Spin-3/2 Ising model on the bcc lattice, with J₁, J₂, J₃, h and D

The infinite bcc lattice consists of the integer points (x, y, z) with all three coordinates even or all odd, with metric R² = x² + y² + z². Each site has a doubled spin S = ±1 or ±3, and H = Σ J SᵢSⱼ + Σ D Sᵢ² − Σ h Sᵢ, counting each pair once, with couplings labelled by symmetry class.

class | R² | example | pairs per site
1 | 3 | (0,0,0) to (1,1,1) | 4
2 | 4 | (0,0,0) to (2,0,0) | 3
3 | 8 | (0,0,0) to (2,2,0) | 6

Bound the ground-state energy per site, E₀, for (J₁, J₂, J₃, h, D) = (4, 3, −1, 1, −2), (3, 3, −2, 90, −2), (12, 7, −4, 119, 38), (6, −6, 4, 127, −4), (12, 4, 3, 9, 6), (−4, −3, 4, 11, −4) and (12, 11, 7, 164, 48).

With spatial averages M = ⟨S⟩, Q = ⟨S²⟩ and C = ⟨SᵢSⱼ⟩, the energy per site is E = 4J₁C₁ + 3J₂C₂ + 6J₃C₃ − hM + DQ. An inequality that holds in every state of a small cluster can be averaged over all the cluster's symmetry images. That makes it a linear constraint on these moments in any configuration, periodic or not. Below, a, b, c, … are the values on a cluster's sites, in order, and brackets give the classes of their pairs. Each step adds a constraint that the last optimum violates, and minimizes E again. The steps were picked from a wider search, with the final certificate known.

For (4, 3, −1, 1, −2), E = −M − 2Q + 16C₁ + 9C₂ − 6C₃. Term by term, E ≥ −300 at the moments (M, Q, C₁, C₂, C₃) = (3, 9, −9, −9, 9).
On the pair a (0,0,0), b (2,0,0) [in class 2], ⟨(a+b−1)²⟩ = 1 − 4M + 2Q + 2C₂ ≥ 1, as the sum is odd, so L₁ = −2M + Q + C₂ ≥ 0. It was −6 at the last optimum; now linear programming gives E ≥ −297 at (0, 9, −9, −9, 9).
On the triangle a (0,0,0), b (2,0,0), c (1,1,1) [ac, bc in class 1; ab in 2], (a+b+c)² ≥ 1 gives L₂ = −1 + 3Q + 4C₁ + 2C₂ ≥ 0. It was −28; now E ≥ −185 at (0, 9, −2, −9, 9).
On the sites of L₂, (2a+2b+c)² ≥ 1 gives L₃ = −1 + 9Q + 8C₁ + 8C₂ ≥ 0. It was −8; now E ≥ −184 at (1, 9, −3, −7, 9).
On the sites of L₁, −3a − 3b + ab ≥ −9 in all 4² states, so L₄ = 9 − 6M + C₂ ≥ 0. It was −4; now E ≥ −550/3 at (1/3, 9, −3, −7, 9).
On the sites of L₂, (2a+2b+c−2)² ≥ 1 gives L₅ = 3 − 20M + 9Q + 8C₁ + 8C₂ ≥ 0. It was −8/3; now E ≥ −916/5 at (1/5, 9, −3, −7, 9).
On the tetrahedron a (0,0,0), b (2,0,0), c (1,−1,1), d (1,1,1) [ac, ad, bc, bd in 1; ab, cd in 2], ⟨(a+b+c+d+1)²⟩ = 1 + 8M + 4Q + 8C₁ + 4C₂ ≥ 1, so L₆ = 2M + Q + 2C₁ + C₂ ≥ 0. It was −18/5; now E ≥ −175 at (2, 9, −8, 3, 9).
On the sites of L₆, ⟨(a+b+c+d−1)²⟩ = 1 − 8M + 4Q + 8C₁ + 4C₂ ≥ 1, so L₇ = −2M + Q + 2C₁ + C₂ ≥ 0. It was −8; now E ≥ −153 at (0, 9, 0, −9, 9).
The certificate is E + 153 = (15/4)L₆ + (17/4)L₇ + 10(9 − Q) + (9 + C₂) + 6(9 − C₃), in which no term is negative. From above, a search of periodic cells suggests S = −3 where x + y + z ≡ 0, 1 mod 4; otherwise S = +3 (4-site cell). Per cell SᵢSⱼ sums to 0 over 16, −108 over 12 and 216 over 24 pairs, which matches the optimum, so E₀ = −153.
Relative to the ordering energy (a uniformly random configuration’s energy minus this one’s), −10 + 153 = 143, the gap went 103%, 101%, 22%, 22%, 21%, 21%, 15%, 0, and dropping one constraint reopens it to 20% (L₆) or 15% (L₇). For general couplings the multipliers are (4J₁ − h)/4 on L₆, (4J₁ + h)/4 on L₇, 2J₁ − D on (9 − Q), 3J₂ − 2J₁ on (9 + C₂) and −6J₃ on (9 − C₃). Varying h alone, the proof holds for −16 ≤ h ≤ 16.

For (3, 3, −2, 90, −2), E = −90M − 2Q + 12C₁ + 9C₂ − 12C₃. With L₁ to L₇, E ≥ −387 at (3, 9, −6, 9, 9).
On (0,0,0), (1,1,1) [in class 1], (a+b−3)² ≥ 1 gives L₈ = 4 − 6M + Q + C₁ ≥ 0. It was −11; now E ≥ −609/2 at (13/8, 9, −13/4, 3/4, 9).
On the sites of L₈, −3a − 3b + ab ≥ −9 in all 4² states, so L₉ = 9 − 6M + C₁ ≥ 0. It was −4; now E ≥ −549/2 at (9/8, 9, −9/4, −9/4, 9).
On the sites of L₆, ⟨(a+b+c+d−5)²⟩ = 25 − 40M + 4Q + 8C₁ + 4C₂ ≥ 1, so L₁₀ = 6 − 10M + Q + 2C₁ + C₂ ≥ 0. It was −3; now E ≥ −261 at (3/2, 9, 0, 0, 9).
The certificate is E + 261 = (9/2)L₄ + 3L₉ + (9/2)L₁₀ + (13/2)(9 − Q) + 12(9 − C₃). Take S = −3 where x + y + z ≡ 0 mod 4; otherwise S = +3 (4-site cell). Per cell SᵢSⱼ sums to 0 over 16, 0 over 12 and 216 over 24 pairs, which matches the optimum, so E₀ = −261.
Relative to the ordering energy, −10 + 261 = 251, the gap went 50%, 17%, 5.4%, 0, and dropping one constraint reopens it to 22% (L₄), 4.8% (L₉) or 5.4% (L₁₀). As C₁ = −(3/4)L₄ − (1/2)L₉ + (3/4)L₁₀ + (3/4)(9 − Q), any configuration within ε of E₀ has −(1/6)ε ≤ C₁ ≤ (1/6)ε.

For (12, 7, −4, 119, 38), E = −119M + 38Q + 48C₁ + 21C₂ − 24C₃. With L₁ to L₁₀, E ≥ −1039/4 at (3/4, 1, −1/2, 3/2, 9).
On the sites of L₈, (a+b−1)² ≥ 1 gives L₁₁ = −2M + Q + C₁ ≥ 0. It was −1; now E ≥ −993/4 at (3/4, 3/2, 0, 0, 9).
On the sites of L₆, ⟨(a+b+c+d−3)²⟩ = 9 − 24M + 4Q + 8C₁ + 4C₂ ≥ 1, so L₁₂ = 2 − 6M + Q + 2C₁ + C₂ ≥ 0. It was −1; now E ≥ −475/2 at (1/2, 1, 0, 0, 9).
On (0,0,0), (2,2,0) [in class 3], (a−b+1)² ≥ 1 gives L₁₃ = Q − C₃ ≥ 0. It was −8; now E ≥ −275/2 at (1/2, 9, −6, 4, 9).
On the tetrahedron a (0,0,0), b (2,0,0), c (1,−1,1), d (1,1,1), add these lines, whose means follow the arrows:
  −3(a + b + c + d) → −12M
  ac + ad + bc + bd → 4C₁
  ab + cd → 2C₂
Over 4⁴ states the least sum is −18, so L₁₄ = 9 − 6M + 2C₁ + C₂ ≥ 0. It was −2; now E ≥ −247/2 at (1/2, 7, −6, 6, 7).
The certificate is E + 247/2 = (19/4)L₇ + 6L₁₁ + (13/4)L₁₂ + 24L₁₃ + 13L₁₄. Take S = −3 where x + y + z ≡ 0 mod 4; S = −1 for 2; otherwise S = +3 (4-site cell). Per cell SᵢSⱼ sums to −96 over 16, 72 over 12 and 168 over 24 pairs, which matches the optimum, so E₀ = −247/2.
Relative to the ordering energy, 190 + 247/2 = 627/2, the gap went 43%, 40%, 36%, 4.5%, 0, and dropping one constraint reopens it to 1.5% (L₇), 1.0% (L₁₂), 36% (L₁₃) or 4.5% (L₁₄). Dropping just L₁₁ costs nothing. The simpler choice of S = −3 where x ≡ 0 mod 2; otherwise S = +3 (2-site cell) has moments (0, 9, −9, 9, 9), so the certificate's nonzero term is L₁₂ = 2, and it lies (13/4)·2 = 13/2 above the lower bound.

For (6, −6, 4, 127, −4), E = −127M − 4Q + 24C₁ − 18C₂ + 24C₃. With L₁ to L₁₄, E ≥ −630 at (0, 9, −9, 9, −9).
On the square a (0,0,0), b (2,0,0), c (0,2,0), d (2,2,0) [ab, ac, bd, cd in 2; ad, bc in 3], ⟨(a−b−c+d+1)²⟩ = 1 + 4Q − 8C₂ + 4C₃ ≥ 1, so L₁₅ = Q − 2C₂ + C₃ ≥ 0. It was −18; now E ≥ −885/2 at (3/2, 9, 0, 0, −9).
On the sites of L₁₃, (a+b−3)² ≥ 1 gives L₁₆ = 4 − 6M + Q + C₃ ≥ 0. It was −5; now E ≥ −3575/9 at (11/9, 9, −5/3, 5/3, −17/3).
On the rhombus a (1,−1,−1), b (0,0,0), c (2,0,0), d (1,1,1), add:
  −3(a + b + c + d) → −12M
  ab + ac + bd + cd → 4C₁
  bc → C₂
  ad → C₃
Over 4⁴ states the least sum is −18, so L₁₇ = 18 − 12M + 4C₁ + C₂ + C₃ ≥ 0. It was −22/3; now E ≥ −2519/7 at (11/7, 9, 3/7, 19/7, −25/7).
On the sites of L₁₃, −3a − 3b + ab ≥ −9 in all 4² states, so L₁₈ = 9 − 6M + C₃ ≥ 0. It was −4; now E ≥ −2313/7 at (9/7, 9, −9/7, 27/7, −9/7).
On the tetrahedron a (0,0,0), b (2,0,0), c (0,2,0), d (0,0,2), add:
  3a − 3(b + c + d) → −6M
  −(ab + ac + ad) → −3C₂
  bc + bd + cd → 3C₃
Over 4⁴ states the least sum is −18, so L₁₉ = 6 − 2M − C₂ + C₃ ≥ 0. It was −12/7; now E ≥ −301 at (1, 9, −3, 5, 1).
The certificate is E + 301 = (62/9)L₉ + (23/9)L₁₅ + (77/18)L₁₇ + (103/6)L₁₉ + (59/9)(9 − Q). Take S = −3 where z ≡ 0 mod 3; otherwise S = +3 (3-site cell). Per cell SᵢSⱼ sums to −36 over 12, 45 over 9 and 18 over 18 pairs, which matches the optimum, so E₀ = −301.
Relative to the ordering energy, −20 + 301 = 281, the gap went 117%, 50%, 34%, 21%, 10%, 0, and dropping one constraint reopens it to 8.8% (L₉), 4.7% (L₁₅), 6.9% (L₁₇) or 10% (L₁₉). For general couplings the multipliers are (2h − 12J₁ − 12J₂ − 48J₃)/9 on L₉, (24J₁ − 21J₂ − 30J₃ − h)/9 on L₁₅, (24J₁ + 6J₂ + 24J₃ − h)/18 on L₁₇, (12J₂ + 48J₃ + h − 24J₁)/6 on L₁₉ and (24J₁ − 21J₂ − 30J₃ − h − 9D)/9 on (9 − Q). Varying J₃ alone, the proof holds for 89/48 ≤ J₃ ≤ 143/30. Below 89/48 the structure is beaten by S = −3 where x ≡ 0 mod 2; otherwise S = +3 (2-site cell), with moments (0, 9, −9, 9, 9).

For (12, 4, 3, 9, 6), E = −9M + 6Q + 48C₁ + 12C₂ + 18C₃. With L₁ to L₁₉, E ≥ −1917/7 at (−3/7, 9, −3, −15/7, −9).
On the tetrahedron a (2,0,0), b (0,2,0), c (1,1,1), d (0,0,2) [ac, bc, cd in 1; ab, ad, bd in 3], 3c² + 2ab + 4ac + 2ad + 4bc + 2bd + 4cd ≥ −27 in all 4⁴ states, so L₂₀ = 9 + Q + 4C₁ + 2C₃ ≥ 0. It was −12; now E ≥ −216 at (0, 9, 0, −9, −9).
On a (1,1,−1), b (0,0,0), c (2,0,0), d (0,2,0), e (1,1,1), add:
  ab + ac + ad + be + ce + de → 6C₁
  ae + bc + bd → 3C₂
  cd → C₃
Over 4⁵ states the least sum is −18, so L₂₁ = 18 + 6C₁ + 3C₂ + C₃ ≥ 0. It was −18; now E ≥ −144 at (0, 5, 1, −5, −9).
On the centred tetrahedron a (0,0,0), b (2,2,0), c (1,1,1), d (2,0,2), e (0,2,2), add:
  −6(a + b + d + e) − 12c → −36M
  3c² → 3Q
  4(ac + bc + cd + ce) → 16C₁
  2(ab + ad + ae + bd + be + de) → 12C₃
Over 4⁵ states the least sum is −45, so L₂₂ = 45 − 36M + 3Q + 16C₁ + 12C₃ ≥ 0. It was −32; now E ≥ −2313/17 at (−15/17, 81/17, 18/17, −87/17, −9).
On the centred tetrahedron a (0,0,0), b (2,2,0), c (1,1,1), d (2,0,2), e (0,2,2) [ac, bc, cd, ce in 1; ab, ad, ae, bd, be, de in 3], ⟨(a+b+2c+d+e+1)²⟩ = 1 + 12M + 8Q + 16C₁ + 12C₃ ≥ 1, so L₂₃ = 3M + 2Q + 4C₁ + 3C₃ ≥ 0. It was −270/17; now E ≥ −126 at (0, 9, −9/2, 3, 0).
The certificate is E + 126 = 4L₂₀ + 4L₂₁ + (5/16)L₂₂ + (3/4)L₂₃ + (7/16)(9 − Q). Take S = −3 where 3x − z ≡ 0, 2 mod 8; otherwise S = +3 (4-site cell). Per cell SᵢSⱼ sums to −72 over 16, 36 over 12 and 0 over 24 pairs, which matches the optimum, so E₀ = −126.
Relative to the ordering energy, 30 + 126 = 156, the gap went 95%, 58%, 12%, 6.4%, 0, and dropping one constraint reopens it to 5.8% (L₂₀), 23% (L₂₁), 2.6% (L₂₂) or 6.4% (L₂₃). As C₁ = −9/2 + (3/4)L₂₀ − (1/32)L₂₂ − (3/8)L₂₃ − (3/32)(9 − Q), any configuration within ε of E₀ has −9/2 − (1/2)ε ≤ C₁ ≤ −9/2 + (3/16)ε.

For (−4, −3, 4, 11, −4), E = −11M − 4Q − 16C₁ − 9C₂ + 24C₃. With L₁ to L₂₃, E ≥ −759/2 at (−3/2, 9, 9, 0, −9).
On the tetrahedron a (2,0,0), b (0,2,0), c (1,1,1), d (0,0,2), add:
  3c − 3(a + b + d) → −6M
  −(ac + bc + cd) → −3C₁
  ab + ad + bd → 3C₃
Over 4⁴ states the least sum is −18, so L₂₄ = 6 − 2M − C₁ + C₃ ≥ 0. It was −9; now E ≥ −264 at (−3, 9, 27/7, 3/7, −57/7).
On the sites of L₂₂, add:
  −(ac + bc + cd + ce) → −4C₁
  ab + ad + ae + bd + be + de → 6C₃
Over 4⁵ states the least sum is −18, so L₂₅ = 9 − 2C₁ + 3C₃ ≥ 0. It was −162/7; now E ≥ −162 at (0, 9, 9, 6, 3).
On a (0,0,0), b (2,0,0), c (0,2,0), d (1,1,1), e (0,0,2), add:
  ad − (bd + cd + de) → −2C₁
  −(ab + ac + ae) → −3C₂
  bc + be + ce → 3C₃
Over 4⁵ states the least sum is −18, so L₂₆ = 18 − 2C₁ − 3C₂ + 3C₃ ≥ 0. It was −9; now E ≥ −146 at (1, 9, 3, 3, −1).
The certificate is E + 146 = (11/6)L₁₉ + (11/3)L₂₄ + (34/9)L₂₅ + (43/18)L₂₆ + 4(9 − Q). Take S = −3 where 5x − z ≡ 0, 2, 6, 20 mod 24; otherwise S = +3 (12-site cell). Per cell SᵢSⱼ sums to 144 over 48, 108 over 36 and −72 over 72 pairs, which matches the optimum, so E₀ = −146.
Relative to the ordering energy, −20 + 146 = 126, the gap went 185%, 94%, 13%, 0, and dropping one constraint reopens it to 1.7% (L₁₉), 8.7% (L₂₄), 57% (L₂₅) or 13% (L₂₆). The simpler choice of S = −3 where z ≡ 0, 1 mod 4; otherwise S = +3 (4-site cell) has moments (0, 9, 0, 3, −3), so the certificate's nonzero term is L₂₄ = 3, and it lies (11/3)·3 = 11 above the lower bound.

For (12, 11, 7, 164, 48), E = −164M + 48Q + 48C₁ + 33C₂ + 42C₃. With L₁ to L₂₆, E ≥ −9283/73 at (47/73, 195/73, 21/73, −101/73, −205/73).
On the sites of L₁₃, (a+b−1)² ≥ 1 gives L₂₇ = −2M + Q + C₃ ≥ 0. It was −104/73; now E ≥ −115 at (1/2, 4, 0, −3, −3).
On the regular tetrahedron a (0,0,0), b (2,2,0), c (2,0,2), d (0,2,2) [all pairs in class 3], ⟨(a+b+c+d−1)²⟩ = 1 − 8M + 4Q + 12C₃ ≥ 1, so L₂₈ = −2M + Q + 3C₃ ≥ 0. It was −6; now E ≥ −34 at (1/2, 1, 0, 0, 0).
On the octahedron a (1,1,−1), b (0,0,0), c (2,0,0), d (0,2,0), e (2,2,0), f (1,1,1) [ab, ac, ad, ae, bf, cf, df, ef in 1; af, bc, bd, ce, de in 2; be, cd in 3], ⟨(a+b+c+d+e+f−3)²⟩ = 9 − 36M + 6Q + 16C₁ + 10C₂ + 4C₃ ≥ 1, so L₂₉ = 4 − 18M + 3Q + 8C₁ + 5C₂ + 2C₃ ≥ 0. It was −2; now E ≥ −22 at (1/2, 1, 1/4, 0, 0).
The certificate is E + 22 = 3L₁ + (45/2)L₂₇ + (5/2)L₂₈ + 6L₂₉ + 2(−1 + Q). Take S = −1 at (0,0,0); otherwise S = +1, with periods (1,1,1), (−1,3,−1), (−1,−1,3) (4-site cell). Per cell SᵢSⱼ sums to 4 over 16, 0 over 12 and 0 over 24 pairs, which matches the optimum, so E₀ = −22.
Relative to the ordering energy, 240 + 22 = 262, the gap went 40%, 35%, 4.6%, 0, and dropping one constraint reopens it to 2.7% (L₁), 2.5% (L₂₇), 3.7% (L₂₈) or 4.6% (L₂₉). For general couplings the multipliers are (6J₂ − 5J₁)/2 on L₁, (3h − 10J₁ − 18J₂ − 12J₃)/4 on L₂₇, (2J₁ + 6J₂ + 12J₃ − h)/4 on L₂₈, J₁/2 on L₂₉ and (6J₁ − h + 2D)/2 on (−1 + Q). Varying h alone, the proof holds for 134 ≤ h ≤ 168.

The searches whose results were kept took 0.8 s.